LiB⁷⁺ at a bond length of 2, lowest δ state: finding a lower bound with a short, complete proof

An electron moves around two fixed nuclei on the z axis: A, of charge 5, at z = −1, and B, of charge 3, at z = 1. The boron nucleus is A, not B. The electron's distances are a from A and b from B. E is the lowest level with angular momentum 2 about the z axis. In atomic units, without the constant Coulomb energy between A and B,
  H = −∇²/2 + V, with V = −5/a − 3/b.
A large variational calculation gives a computed E, which guides the searches but is not used in the proofs. The task is to prove a lower bound without a basis set, and to find an upper bound.

Use the prolate spheroidal coordinates λ = (a + b)/2 and μ = (a − b)/2, and let p = λ² − μ², so that λ ≥ 1, −1 ≤ μ ≤ 1 and V = 2μ/p − 8λ/p. The lowest state is unique and has no nodes beyond those that its symmetry forces, so it is χ times a function of λ and μ, where χ = (x + iy)². As ∇²χ = 0, ∇²(χf) = χΔf, where Δf = ∇²f + 2∇χ·∇f/χ. Then
  |∇λ|² = (λ² − 1)/p, |∇μ|² = (1 − μ²)/p, ∇λ·∇μ = 0, Δλ = 6λ/p, Δμ = −6μ/p.

The local energy of φ = χ exp(−S) is
  W = Hφ/φ = V + ΔS/2 − |∇S|²/2.
For any state ψ of this form, integration by parts gives ⟨ψ|H − W|ψ⟩ = ∫|∇ψ − ψ∇φ/φ|²/2 ≥ 0, so E ≥ inf W (Barta's inequality). Here S must be finite inside the region. It may have cusps, but no kink across a surface, which would add a delta function to W. To be checked by hand, the proof must be short, so allow at most 20 terms in the numerator of W minus a constant, as one fraction in λ and μ. Limits are for ε → 0⁺. Proved bounds are rounded outwards, the window comes from the printed bounds, and its percentage is rounded up.

A beam search adds simple terms to S one at a time, within that limit, with constants sized from the variational calculation. At each step it keeps up to three forms of S, judged by their gap to the computed E and the length of the numerator, and in all it tries about 80. The steps below retrace the winning form, and show in hindsight that all but the last fall short of the final bound. Each new term is compared with others that are picked afterwards, from those that do clearly worse, or from the best few of those that are too long for the search.

Start with S = αλ + βμ, for which
  W = −α²(λ² − 1)/(2p) − β²(1 − μ²)/(2p) + (3α − 8)λ/p + (2 − 3β)μ/p.
A search over simple configurations finds a few that bound inf W from above.
  At λ = 1, μ = ε − 1 (at A), εW tends to C₁ = 3α/2 + 3β/2 − 5, which must not be negative.
  At λ = 2, μ = 1 (on the axis, 1.0 from B), W is W₁ = −α²/2 + 2α − β − 14/3.
So inf W ≤ W₁ + 2C₁/3 = −α²/2 + 3α − 8 = −7/2 − (α − 3)²/2. Whatever the coefficients, that is at most −3.5.

Some candidates for a term γf, with all the coefficients optimized (computed):
  f | terms in the numerator | best γ | inf W
  1/λ | 9 | no gain (meaning under about 1% of what is left to gain)
  ln(2 + λ² − μ²) | 22 | 2.2 | −2.91
  μ²/(0.3 + μ²) | 21 | −0.67 | −3.21
  λ/(5 + λ) | 17 | no gain
  μ² | 7 | −0.37 | −2.69
  ln(3 + μ) | 11 | 7.2 | −2.74
  μ²/λ | 13 | −0.79 | −2.79
  μ⁴ | 10 | −0.35 | −2.81
Another candidate within the limit, ln(4 − μ), does better at this step. But the winning form has f = μ², for which Δf = 2(1 − 7μ²)/p, so that S = αλ + βμ + γμ² and
  W = γ(1 − μ²)/p − α²(λ² − 1)/(2p) + (3α − 8)λ/p + (2 − 3β)μ/p − 6γμ²/p − (1 − μ²)(β + 2γμ)²/(2p).
A search over simple configurations finds a few that bound inf W from above.
  At λ = 2, μ = −1/3 (1.7 from A), W is W₁ = −27α²/70 − 4β²/35 + 16βγ/105 − 16γ²/315 + 54α/35 + 9β/35 + 2γ/35 − 30/7.
  At λ = 1.5, μ = 1 (on the axis, 0.50 from B), W is W₂ = −α²/2 + 18α/5 − 12β/5 − 24γ/5 − 8.
So inf W ≤ 28W₁/29 + W₂/29 = −113α²/290 − 16β²/145 + 64βγ/435 − 64γ²/1305 + 234α/145 + 24β/145 − 16γ/145 − 128/29 = −8785/3277 − (113α − 234)²/32770 − (12β − 8γ − 9)²/1305. Whatever the coefficients, that is at most −2.68.

Some candidates for a term δf, with all the coefficients optimized (computed):
  f | terms in the numerator | best δ | inf W
  λ² | 9 | no gain
  μ²/λ | 16 | 0.057 | −2.692
  μ²/(0.3 + μ²) | 23 | −0.025 | −2.688
  λ/(2 + λ) | 27 | −1.1 | −2.666
  ln(2 − μ) | 13 | 1.7 | −2.676
  μ³ | 9 | −0.053 | −2.673
Another candidate within the limit, ln(10 + λ²), does better at this step. But the winning form has f = μ³, for which Δf = 6(μ − 4μ³)/p, so that S = αλ + βμ + γμ² + δμ³ and
  W = γ(1 − μ²)/p − α²(λ² − 1)/(2p) + (3α − 8)λ/p + (2 − 3β)μ/p + 3δμ(1 − μ²)/p − 6γμ²/p − 9δμ³/p − (1 − μ²)(β + 2γμ + 3δμ²)²/(2p).
A search over simple configurations finds a few that bound inf W from above.
  At λ = 1, μ = ε − 1 (at A), εW tends to C₁ = 3α/2 + 3β/2 − 3γ + 9δ/2 − 5, which must not be negative.
  At λ = 2, μ = −0.5 (1.5 from A), W is W₁ = −2α²/5 − β²/10 + βγ/5 − 3βδ/20 − γ²/10 + 3γδ/20 − 9δ²/160 + 8α/5 + 2β/5 − γ/5 − 68/15.
  At λ = 2, μ = 0.5 (1.5 from B), W is W₂ = −2α²/5 − β²/10 − βγ/5 − 3βδ/20 − γ²/10 − 3γδ/20 − 9δ²/160 + 8α/5 − 2β/5 − γ/5 − 4.
  At λ = 2, μ = 0 (in the midplane), W is W₃ = −3α²/8 − β²/8 + 3α/2 + γ/4 − 4.
So inf W ≤ 8W₁/15 + 2W₂/15 + W₃/3 + C₁/47 = −47α²/120 − 13β²/120 + 2βγ/25 − βδ/10 − γ²/15 + 3γδ/50 − 3δ²/80 + 1127α/705 + 451β/2350 − 107γ/940 + 9δ/94 − 46433/10575, which is concave. Whatever the coefficients, that is at most −2.665.

Some candidates for a term ηf, with all the coefficients optimized (computed):
  f | terms in the numerator | best η | inf W
  μ/λ | 18 | −0.085 | −2.6720
  ln(10 + λ²) | 25 | 0.99 | −2.6485
  μ²/λ | 19 | 0.061 | −2.6724
  1/λ | 13 | 0.15 | −2.6574
  ln(1 + λ) | 16 | −0.55 | −2.6486
  λ/(2 + λ) | 37 | −1.1 | −2.6453
The winning form has f = ln(1 + λ), for which Δf = (6λ/(1 + λ) − (λ² − 1)/(1 + λ)²)/p, so that S = αλ + βμ + γμ² + δμ³ + η ln(1 + λ) and
  W = γ(1 − μ²)/p + (3α − 8)λ/p + (2 − 3β)μ/p + 3δμ(1 − μ²)/p − 6γμ²/p − 9δμ³/p + 3ηλ/(p(1 + λ)) − η(λ² − 1)/(2p(1 + λ)²) − (α + η/(1 + λ))²(λ² − 1)/(2p) − (1 − μ²)(β + 2γμ + 3δμ²)²/(2p).

Some candidates for a term ζf, with all the coefficients optimized (computed):
  f | terms in the numerator | best ζ | inf W
  μ²/(0.3 + μ²) | 40 | −0.0010 | −2.6484
  1/λ | 20 | 0.033 | −2.6462
  λ² | 18 | no gain
The winning form has f = 1/λ, for which Δf = −2(1/λ³ + 2/λ)/p, so that S = αλ + βμ + γμ² + δμ³ + η ln(1 + λ) + ζ/λ.
The optimum has α ≈ 2.30, β ≈ 0.796, γ ≈ −0.345, δ ≈ −0.0527, η ≈ −0.524 and ζ ≈ 0.0327. To leave room to round the coefficients, aim for E ≥ −2.6464. No short proof of that is found, nor of E ≥ −2.647, so settle for E ≥ −2.6473. The best bound proved along the way is E ≥ −2.647, with S = 23λ/10 + 199μ/250 − 43μ²/125 − 13μ³/250 − 131 ln(1 + λ)/250 + 4/(125λ), but its proof is not short enough to check by hand.

Round the coefficients to fractions one at a time, optimizing the rest again. Repeat with larger denominators, and keep the shortest proof found. With S = 2.3λ + 0.795μ − 0.345μ² − 0.0525μ³ − 0.5175 ln(1 + λ) + 0.035/λ,
  p(V + 2.6473) = 2.6473λ² − 8λ + 2μ − 2.6473μ²
  pΔS/2 = 0.035(λ² − 1)/λ³ − 0.105/λ + 6.9λ − 1.5525λ/(1 + λ) + 0.25875(λ² − 1)/(1 + λ)² − 0.345 − 2.5425μ + 2.415μ² + 0.63μ³
  p|∇S|²/2 = 0.5(λ² − 1)(−0.035/λ² + 2.3 − 0.5175/(1 + λ))² + 0.5(1 − μ²)(0.795 − 0.69μ − 0.1575μ²)²
The variables separate, as p(W + 2.6473) = F + G with
  F = 0.035(λ² − 1)/λ³ − 0.105/λ − 1.1λ + 2.6473λ² − 1.5525λ/(1 + λ) + 0.25875(λ² − 1)/(1 + λ)² − 0.5(λ² − 1)(−0.035/λ² + 2.3 − 0.5175/(1 + λ))²
  G = −0.345 − 0.5425μ − 0.2323μ² + 0.63μ³ − 0.5(1 − μ²)(0.795 − 0.69μ − 0.1575μ²)²
Numerically, F is lowest near λ = 1.00, at 0.6660, and G near μ = −0.45, at −0.6649. As p > 0, it is enough to prove F ≥ 0.6655 and G ≥ −0.6655.
Clearing the denominators of F,
  N = 320000λ⁴(1 + λ)(F − 0.6655) = 196 − 11004λ − 31360λ² − 48356λ³ + 210173λ⁴ − 149649λ⁵ + 29616λ⁶ + 736λ⁷
Put λ = 1 + w, with w ≥ 0. Then
  N = 352 + 56503w + 47816w² − 86074w³ − 68072w⁴ + 43503w⁵ + 34768w⁶ + 736w⁷
Rounding each coefficient down gives N ≥ 10Q, where
  Q = 35 + 5600w + 4700w² − 8700w³ − 6900w⁴ + 4300w⁵ + 3400w⁶ + 73w⁷
    Its terms come closest to cancelling near w = 1.1, so try simple squares, including some that are small there, and choose among them by linear programming:
    = 18w(1 − w²)²(231 + 197w) + w²(1 − w)²(192 + 73w³) + 35 + 1442w + 962w² + 69w⁵
Clearing the denominators of G,
  M = 320000(0.6655 + G) = 1436 + 1936μ − 9320μ² − 8712μ³ + 32139μ⁴ + 34776μ⁵ + 3969μ⁶
Put μ = 2v − 1, with 0 ≤ v ≤ 1. Then
  M = 224 + 31900v − 314300v² + 1048896v³ − 1315296v⁴ + 350784v⁵ + 254016v⁶
    Its terms come closest to cancelling near v = 0.7, so try simple squares, including some that are small there, and choose among them by linear programming:
    = (14 − 69v + 70v²)²(4 + 2043v)/12 + 576v²(4 − 20v + 21v²)² + 150(1 − 3v)² + 26/3 + 75v + 5450v²/3 + 103v³/4 + 1553v⁴/3 + 399v⁵
In the final forms, every term is a product of squares and of factors that are nonnegative in the allowed ranges, so W ≥ −2.6473 everywhere, and E ≥ −2.6473.

For an upper bound, try ψ = χP exp(−S), with S = αλ and P a polynomial. With the parameters optimized (computed), a constant polynomial gives −2.56311. Add up to three more terms, one at a time, for as long as each closes at least 5% of the gap to the computed E and leaves the working short.
For the first of them, 10 candidates are tried. The best, and a few of those that do clearly worse, would give:
  λ²: −2.56357
  μ: −2.62305
  λ: −2.56365
Keep μ.
The other nine are tried for the next term, and are listed in the same way:
  μ³: −2.62356
  λμ: −2.62305
  μ²: −2.64238
Keep μ².
The other eight are tried for the next term, and are listed in the same way:
  μ³: −2.64399
  μ⁴: −2.64244
  λ³: −2.64260
Keep μ³.

Take S = 17λ/8 and P = 14 − 11μ + 10μ² − 5μ³. By the variational principle E ≤ ⟨WP² + |∇P|²/2⟩/⟨P²⟩, where ⟨X⟩ is the mean of X with weight |χ|² exp(−2S). Here
  W = V + ΔS/2 − |∇S|²/2 = (289 − 208λ + 256μ − 289λ²)/(128p)
  P² = 196 − 308μ + 401μ² − 360μ³ + 210μ⁴ − 100μ⁵ + 25μ⁶
  |∇P|²/2 = (121 − 440μ + 609μ² − 160μ³ − 505μ⁴ + 600μ⁵ − 225μ⁶)/(2p)
The volume element times |χ|² is proportional to (1 − μ²)²(λ² − 1)²(λ² − μ²), with μ from −1 to 1 and λ from 1 to ∞. Every integrand is then a polynomial times exp(−kλ), and the integrals Aₙ of λⁿ exp(−kλ) obey Aₙ = A₀ + nAₙ₋₁/k.
With the exact means, ⟨P²⟩ ≈ 259.6982 and ⟨WP² + |∇P|²/2⟩ ≈ −686.6313, which proves E ≤ −2.64395.

Together, −2.6473 ≤ E ≤ −2.64395, a window of 0.00335. The continuum for this symmetry starts at 0, so the state is bound, and the window is at most 0.13% of its binding energy.